Glauber dynamics of the Ising antiferromagnet on the cubic lattice

Every site of the cubic lattice (each site has 6 neighbours) has a spin + or −. A configuration's weight has a factor 4/5 per bond with equal spins. At rate 1 each site is redrawn given the rest. Bound the generator's least nonzero decay rate Δ, for all large periodic systems whose sides are multiples of 6 cells.

All bounds and ranges are rounded outwards (lower limits down, upper ones up). The percentage width comes from the printed bounds.

Dobrushin's bound. A one-site difference between two coupled copies heals at rate 1. It spreads to a neighbour no faster than its influence, the total variation by which it changes that neighbour's law. So Δ ≥ 1 − Σ influence. Throughout, outside neighbours are treated as independent, even if shared or adjacent, which only adds cases. A site's law, as one neighbour (the partner) changes, with one row for each value of its odds:
other neighbours | odds +:− without the partner | P(+) if the partner is +, − | influence (decimals rounded up)
+++++ | 1024:3125 | 4096/19721, 256/881 | 0.0829
++++− | 64:125 | 256/881, 16/41 | 0.0997
+++−− | 4:5 | 16/41, 1/2 | 9/82
++−−− | 5:4 | 1/2, 25/41 | 9/82
+−−−− | 125:64 | 25/41, 625/881 | 0.0997
−−−−− | 3125:1024 | 625/881, 15625/19721 | 0.0829
Here 1 − (6·9/82) gives Δ ≥ 14/41.

Pairs. Minus the generator is a sum H of projectors hₓ = 1 − (conditional average over site x), which commute unless adjacent, so H² ≥ H + Σ{h,h′} over bonds. Also {h,h′} ≥ −c(h + h′), with c the two sites' maximal correlation given the rest. The largest distinct values:
their odds without each other | joint weights | c²
4:5, 4:5 | [[16,25], [25,25]] | 225²/(41·50·41·50) = 81/6724
So the largest c equals the largest influence, and this gains nothing on Dobrushin.

Clusters. A semidefinite program shares the products in H² among the bonds and the connected sets of k sites, so that each set's Σb{h,h′} + Σah is ≥ 0 for every boundary. Then Δ ≥ 1 − Σa, summed over the sets that contain a site.
k | shapes | boundary cases | Δ ≥ (each a constant) | Δ ≥ (each a depends on the neighbours) | unknowns in the latter | seconds
2 | 1 | 21 | 0.341 | 0.359 | 12 | 0.02
3 | 1 | 126 | 0.341 | 0.364 | 41 | 0.2
4 | 3 | 830 | 0.347 | 0.366 | 95 | 7
Without the positive products of non-neighbours, k = 4 gives 0.365.

Upper bound. Δ ≤ ⟨H²⟩/⟨H⟩ for any test function. Take Σεₓuₓ, with u = 1, −1 on +, − and ε alternating in sign. With dₓ = hₓuₓ, the ratio is 1 + 2Σ_bonds Re(ε*ε′)⟨dd′⟩/Σ_sites |ε|²⟨d²⟩. Each average lies between its extremes over all boundary conditions of a surrounding patch:
patch | ⟨d²⟩ | ⟨dd′⟩ | Δ ≤
12 sites (0.02 s) | 0.872 to 0.94 | 0.0866 to 0.0994 | 0.448
14 sites (0.03 s) | 0.88 to 0.938 | 0.0876 to 0.0993 | 0.440
20 sites (0.8 s) | 0.9 to 0.931 | 0.0903 to 0.0985 | 0.419
Per cell, the last is 1 + (−6·0.0903)/(0.931). So 0.366 ≤ Δ ≤ 0.419, a width of 13% of the upper bound.